Electrons at fillings 1/6, 3/10 and 4/9 of the lowest Landau level, with Rytova–Keldysh screening

Spin-polarized electrons on the infinite plane are confined to the lowest Landau level, with ν particles per flux quantum. Lengths are in magnetic lengths ℓ, and energies in e²/ℓ. The sheet is polarizable, with screening length 8. The pair potential is v(r) = ∫₀^∞ exp(−z) dz/√(r² + 64z²), with transform v̂(k) = 2π/(k(1 + 8k)). We bound ε, the least interaction energy per particle less the uniform mean field, in this projected model.

Bounds are rounded outwards: lower ones and their terms down, and upper ones (the trial states' energies) up. Gaps and percentages come from the printed numbers.

The guiding centres Rⱼ have a structure factor s = ⟨|Σⱼ exp(ik·Rⱼ)|²⟩/N ≥ 0, averaged over angles and without the mean density's peak. Write x = k² and [f] = ∫s f exp(−x/2) dx. A particle has on average aₘ = 2ν − 2(−1)ᵐ + [Lₘ] ≥ 0 partners of relative angular momentum m, with Laguerre's Lₘ(x). The statistics make aₘ = 0 for even m. With U = v̂/(4π), ε = ε₀ + [U]/2, where ε₀ = −½∫U exp(−x/2) dx = −0.142047, rounded down. Since s ≥ 0, any W ≤ U has [W] ≤ [U]. A certificate is a W whose moment the constraints bound from below. Interval arithmetic proves each inequality for all x > 0.

Those are the pair constraints. For three-fermion operators O, ⟨O†O + OO†⟩ ≥ 0 gives matrix conditions on the same unknowns. T2 is for a pair with odd m and a hole with angular momentum j about it, up to some m + j. Its diagonal is aₘ/4 + [ψ] ≥ 1, where ψ = 2(i!/(i + l)!) xˡ Lᵢ⁽ˡ⁾(x)² exp(−x/2), i = min(m, j) and l = |m − j|. T1 is for three particles, up to some total angular momentum, and starts with 3a₁ + a₃ ≥ 16 − 16/(3ν).

ν = 1/6.
W = 0.0547L₀ + 0.0193L₁ + 0.0067L₂ + 0.0022L₃ = 0.0829 − 0.0393x + 0.0133x²/2 − 0.0022x³/6 ≤ U

x | 0.5 | 1 | 1.6 | 4 | 7.4 | 10 | 15
U | 0.1062 | 0.0556 | 0.0355 | 0.0147 | 0.0081 | 0.0060 | 0.0040
W | 0.0649 | 0.0499 | 0.0355 | 0.0086 | 0.0077 | −0.0118 | −0.2479

So [W] = 0.0798 − 0.1658ν + 0.0193a₁ + 0.0022a₃, and ε ≥ −0.142047 + 0.026083 = −0.115964.

ν = 3/10. Use T2 for m = 1 and j = 2, with ψ = x(2 − x)² exp(−x/2). The optimum with pair constraints alone violates it, with a₁/4 + [ψ] = 0.909.
W = 0.04461L₀ + 0.0132L₁ + 0.00267L₂ + 0.00031L₃ + 0.00256ψ = 0.06079 − 0.01947x + 0.0036x²/2 − 0.00031x³/6 + 0.00256ψ ≤ U

x | 0.5 | 1 | 2.2 | 4 | 6.6 | 10 | 13.4
U | 0.1062 | 0.0556 | 0.0262 | 0.0147 | 0.0090 | 0.0060 | 0.0045
W | 0.0537 | 0.0446 | 0.0262 | 0.0139 | 0.0090 | 0.0055 | 0.0043

So [W] = 0.0701 − 0.12158ν + 0.01256a₁ + 0.00031a₃ + 0.00256(a₁/4 + [ψ] − 1), and ε ≥ −0.14205 + 0.01681 = −0.12524.

ν = 4/9.
W = 0.04161L₀ + 0.01084L₁ + 0.00306L₂ + 0.00101L₃ = 0.05652 − 0.01999x + 0.00609x²/2 − 0.00101x³/6 ≤ U

x | 0.5 | 1 | 2 | 3 | 4 | 6 | 10 | 15
U | 0.1062 | 0.0556 | 0.0287 | 0.0194 | 0.0147 | 0.0099 | 0.0060 | 0.0040
W | 0.0473 | 0.0394 | 0.0274 | 0.0194 | 0.0145 | 0.0098 | −0.0072 | −0.1263

So [W] = 0.01944 + 0.00781a₁ + 0.00101(3a₁ + a₃ − 4), and ε ≥ −0.14205 + 0.00972 = −0.13233.

Upper bounds come from Hartree–Fock states. Uniform occupation gives νε₀, and each density wave adds its direct energy less its exchange.

State | ν = 1/6 | ν = 3/10 | ν = 4/9
uniform occupation | −0.02367 | −0.0426 | −0.0631
stripes | −0.09672 (period 6) | −0.1094 (period 4.9) | −0.1179 (period 4.5)
triangular Wigner crystal | −0.10903 | −0.1180 | −0.1223
triangular crystal of 2-particle bubbles | −0.08999 | −0.1104 | −0.1203

Optimized lower bounds follow, first from the pair constraints up to a given m, and last with one group of them left out.

Constraints | ν = 1/6 | ν = 3/10 | ν = 4/9 | Time
s ≥ 0 alone | −0.14205 | −0.1421 | −0.1421 | –
m ≤ 1 | −0.12197 | −0.1278 | −0.1330 | 0.04 s
m ≤ 3 | −0.11592 | −0.1256 | −0.1329 | 0.05 s
m ≤ 5 | −0.11372 | −0.1255 | −0.1326 | 0.09 s
m ≤ 7 | −0.11300 | −0.1254 | −0.1326 | 0.05 s
m ≤ 11 | −0.11286 | −0.1254 | −0.1325 | 0.08 s
m ≤ 15 | −0.11284 | −0.1254 | −0.1325 | 0.1 s
m ≤ 19 | −0.11281 | −0.1254 | −0.1325 | 0.1 s
pairs and T1 to 15 | −0.11281 | −0.1254 | −0.1316 | 0.2 s
pairs and T2 to 4 | −0.11281 | −0.1252 | −0.1325 | 0.1 s
pairs and T2 to 10 | −0.11279 | −0.1244 | −0.1300 | 0.4 s
pairs and T1 to 15 and T2 to 16 | −0.11272 | −0.1238 | −0.1297 | 1.0 s
m ≤ 19 without the statistics' zeros | −0.11283 | −0.1254 | −0.1327 | –
m ≤ 19 without aₘ ≥ 0 | −0.12894 | −0.1311 | −0.1334 | –

With gaps relative to the best trial state's gain over uniform occupation:
At ν = 1/6, −0.11272 ≤ ε ≤ −0.10903 (4.3%); T1 and T2 close 2.4% of the gap that pairs leave.
At ν = 3/10, −0.1238 ≤ ε ≤ −0.1180 (7.7%); T1 and T2 close 22% of the gap that pairs leave.
At ν = 4/9, −0.1297 ≤ ε ≤ −0.1223 (13%); T1 and T2 close 27% of the gap that pairs leave.

The first amplitudes at the relaxations' optima are uncertified, and 0 means under 0.0005.

m | 1 | 3 | 5 | 7
pseudopotential Vₘ | 0.194 | 0.155 | 0.135 | 0.122
ν = 1/6: aₘ with pair constraints | 0 | 0 | 0 | 0
with T1 and T2 | 0 | 0 | 0 | 0
in the best trial state | 0.002 | 0.05 | 0.29 | 0.81
ν = 3/10: aₘ with pair constraints | 0 | 0 | 3.73 | 2.56
with T1 and T2 | 0 | 0.93 | 2.19 | 0.96
in the best trial state | 0.17 | 1.05 | 1.92 | 1.68
ν = 4/9: aₘ with pair constraints | 0 | 3.39 | 3.17 | 0
with T1 and T2 | 0.36 | 3.02 | 1.94 | 1.03
in the best trial state | 0.83 | 2.31 | 2.05 | 1.29